Temple's bound as a function of the coupling for a linear rotor in an axial field

(a) A linear rotor has H = L² + V with V = gP and P = cos θ − cos²θ, in units of its rotational constant. E₀ is its lowest energy with L_z = 1. Enclose E₀ by explicit functions of a small g ≥ 0.
(b) As in (a), with P = 2 cos θ − cos²θ.
(c) As in (a), with P = 4 cos θ − cos²θ.

Bounds are rounded outwards (lower ones down, upper ones up). Percentage gaps come from the rounded numbers as printed.

(a) Writing ψ = f(θ) sin θ e^(iϕ) turns H into −∇² + V on f, where ∇²f = f″ + 3f′ cot θ, with weight sin³θ, and V gains the constant 2. Put c = cos θ ∈ [−1, 1].

At g = 0, φ = 1 has energy 2 and the next level is 6. As
  P + 2 = −c² + c + 2 = (c + 1)(2 − c) ≥ 0
the next level stays at or above 6 − 2g. Averaging over the normalized measure, ⟨cⁿ⁺²⟩/⟨cⁿ⟩ = (n + 1)/(n + 5) and odd moments vanish, so ⟨c²⟩ = 1/5, ⟨c⁴⟩ = 3/35, ⟨c⁶⟩ = 1/21 and ⟨c⁸⟩ = 1/33. Then
  ⟨P⟩ = ⟨−c² + c⟩ = −1/5
  ⟨P²⟩ = ⟨c⁴ − 2c³ + c²⟩ = 3/35 + 1/5 = 2/7
so for g < 20/9, Temple's inequality puts E₀ between η = 2 − g/5 and η − (43/175)g²/(4 − 9g/5).

The state f = (1 + gh)φ with h = c²/10 − c/4 − 1/50 has ⟨h⟩ = 0 and cancels the first order, leaving (H − η)f = g²Rφ with R = (P + 1/5)h = −c⁴/10 + 7c³/20 − 21c²/100 − 7c/100 − 1/250. Here
  ⟨h²⟩ = ⟨c⁴/100 − c³/20 + 117c²/2000 + c/100 + 1/2500⟩ = 3/3500 + 117/10000 + 1/2500 = 907/70000
  ⟨R⟩ = ⟨−c⁴/10 + 7c³/20 − 21c²/100 − 7c/100 − 1/250⟩ = −3/350 − 21/500 − 1/250 = −191/3500
  ⟨hR⟩ = ⟨−c⁶/100 + 3c⁵/50 − 213c⁴/2000 + 77c³/2000 + 213c²/10000 + 3c/1250 + 1/12500⟩ = −1/2100 − 639/70000 + 213/50000 + 1/12500 = −691/131250
  ⟨R²⟩ = ⟨c⁸/100 − 7c⁷/100 + 329c⁶/2000 − 133c⁵/1000 − 41c⁴/10000 + 133c³/5000 + 329c²/50000 + 7c/12500 + 1/62500⟩ = 1/3300 + 47/6000 − 123/350000 + 329/250000 + 1/62500 = 175501/19250000
So the squared norm is N = 1 + 907g²/70000, and the form of H − η is q = −191g²/3500 − 691g³/131250. With Δ = 4 − 9g/5, Temple's inequality reads (Δq − g⁴⟨R²⟩)/(ΔN − q) ≤ E₀ − η ≤ q/N while ΔN > q, that is
  (−191g²/875 + 20257g³/262500 + 989g⁴/2750000)/(4 − 9g/5 + 133g²/1250 − 18961g³/1050000) ≤ E₀ − η ≤ (−191g²/3500 − 691g³/131250)/(1 + 907g²/70000)
Both sides start with the second-order term −191g²/3500.

At three couplings, the last bounds on E₀ and their gap as a share of the second-order term are
g | lower | upper | numerical (uncertified) | size of that term | gap
1/5 | 1.9577735 | 1.9577762 | 1.9577750 | 0.00218 | 0.12%
1/2 | 1.885628 | 1.885746 | 1.885700 | 0.0136 | 0.87%
1 | 1.73848 | 1.74093 | 1.74023 | 0.0546 | 4.5%

(b) At g = 0, φ = 1 has energy 2 and the next level is 6. As
  P + 3 = −c² + 2c + 3 = (c + 1)(3 − c) ≥ 0
the next level stays at or above 6 − 3g. Averaging over the normalized measure, ⟨cⁿ⁺²⟩/⟨cⁿ⟩ = (n + 1)/(n + 5) and odd moments vanish, so ⟨c²⟩ = 1/5, ⟨c⁴⟩ = 3/35, ⟨c⁶⟩ = 1/21 and ⟨c⁸⟩ = 1/33. Then
  ⟨P⟩ = ⟨−c² + 2c⟩ = −1/5
  ⟨P²⟩ = ⟨c⁴ − 4c³ + 4c²⟩ = 3/35 + 4/5 = 31/35
so for g < 10/7, Temple's inequality puts E₀ between η = 2 − g/5 and η − (148/175)g²/(4 − 14g/5).

The state f = (1 + gh)φ with h = c²/10 − c/2 − 1/50 has ⟨h⟩ = 0 and cancels the first order, leaving (H − η)f = g²Rφ with R = (P + 1/5)h = −c⁴/10 + 7c³/10 − 24c²/25 − 7c/50 − 1/250. Here
  ⟨h²⟩ = ⟨c⁴/100 − c³/10 + 123c²/500 + c/50 + 1/2500⟩ = 3/3500 + 123/2500 + 1/2500 = 883/17500
  ⟨R⟩ = ⟨−c⁴/10 + 7c³/10 − 24c²/25 − 7c/50 − 1/250⟩ = −3/350 − 24/125 − 1/250 = −179/875
  ⟨hR⟩ = ⟨−c⁶/100 + 3c⁵/25 − 111c⁴/250 + 113c³/250 + 111c²/1250 + 3c/625 + 1/12500⟩ = −1/2100 − 333/8750 + 111/6250 + 1/12500 = −194/9375
  ⟨R²⟩ = ⟨c⁸/100 − 7c⁷/50 + 341c⁶/500 − 329c⁵/250 + 454c⁴/625 + 329c³/1250 + 341c²/12500 + 7c/6250 + 1/62500⟩ = 1/3300 + 341/10500 + 1362/21875 + 341/62500 + 1/62500 = 120931/1203125
So the squared norm is N = 1 + 883g²/17500, and the form of H − η is q = −179g²/875 − 194g³/9375. With Δ = 4 − 14g/5, Temple's inequality reads (Δq − g⁴⟨R²⟩)/(ΔN − q) ≤ E₀ − η ≤ q/N while ΔN > q, that is
  (−716g²/875 + 4594g³/9375 − 153661g⁴/3609375)/(4 − 14g/5 + 254g²/625 − 2261g³/18750) ≤ E₀ − η ≤ (−179g²/875 − 194g³/9375)/(1 + 883g²/17500)
Both sides start with the second-order term −179g²/875.

At three couplings, the last bounds on E₀ and their gap as a share of the second-order term are
g | lower | upper | numerical (uncertified) | size of that term | gap
1/7 | 1.9671910 | 1.9671977 | 1.9671951 | 0.00417 | 0.16%
1/3 | 1.909745 | 1.909968 | 1.909892 | 0.0227 | 0.98%
2/3 | 1.7670 | 1.7718 | 1.7706 | 0.0909 | 5.3%

(c) At g = 0, φ = 1 has energy 2 and the next level is 6. As
  P + 5 = −c² + 4c + 5 = (c + 1)(5 − c) ≥ 0
the next level stays at or above 6 − 5g. Averaging over the normalized measure, ⟨cⁿ⁺²⟩/⟨cⁿ⟩ = (n + 1)/(n + 5) and odd moments vanish, so ⟨c²⟩ = 1/5, ⟨c⁴⟩ = 3/35, ⟨c⁶⟩ = 1/21 and ⟨c⁸⟩ = 1/33. Then
  ⟨P⟩ = ⟨−c² + 4c⟩ = −1/5
  ⟨P²⟩ = ⟨c⁴ − 8c³ + 16c²⟩ = 3/35 + 16/5 = 23/7
so for g < 5/6, Temple's inequality puts E₀ between η = 2 − g/5 and η − (568/175)g²/(4 − 24g/5).

The state f = (1 + gh)φ with h = c²/10 − c − 1/50 has ⟨h⟩ = 0 and cancels the first order, leaving (H − η)f = g²Rφ with R = (P + 1/5)h = −c⁴/10 + 7c³/5 − 99c²/25 − 7c/25 − 1/250. Here
  ⟨h²⟩ = ⟨c⁴/100 − c³/5 + 249c²/250 + c/25 + 1/2500⟩ = 3/3500 + 249/1250 + 1/2500 = 877/4375
  ⟨R⟩ = ⟨−c⁴/10 + 7c³/5 − 99c²/25 − 7c/25 − 1/250⟩ = −3/350 − 99/125 − 1/250 = −704/875
  ⟨hR⟩ = ⟨−c⁶/100 + 6c⁵/25 − 897c⁴/500 + 488c³/125 + 897c²/2500 + 6c/625 + 1/12500⟩ = −1/2100 − 2691/17500 + 897/12500 + 1/12500 = −5408/65625
  ⟨R²⟩ = ⟨c⁸/100 − 7c⁷/25 + 344c⁶/125 − 1379c⁵/125 + 18623c⁴/1250 + 1379c³/625 + 344c²/3125 + 7c/3125 + 1/62500⟩ = 1/3300 + 344/2625 + 55869/43750 + 344/15625 + 1/62500 = 245848/171875
So the squared norm is N = 1 + 877g²/4375, and the form of H − η is q = −704g²/875 − 5408g³/65625. With Δ = 4 − 24g/5, Temple's inequality reads (Δq − g⁴⟨R²⟩)/(ΔN − q) ≤ E₀ − η ≤ q/N while ΔN > q, that is
  (−2816g²/875 + 231808g³/65625 − 1245032g⁴/1203125)/(4 − 24g/5 + 1004g²/625 − 8248g³/9375) ≤ E₀ − η ≤ (−704g²/875 − 5408g³/65625)/(1 + 877g²/4375)
Both sides start with the second-order term −704g²/875.

At three couplings, the last bounds on E₀ and their gap as a share of the second-order term are
g | lower | upper | numerical (uncertified) | size of that term | gap
1/12 | 1.9776958 | 1.9777062 | 1.9777023 | 0.00559 | 0.19%
1/5 | 1.92702 | 1.92742 | 1.92730 | 0.0322 | 1.2%
1/2 | 1.6738 | 1.6987 | 1.6942 | 0.201 | 12%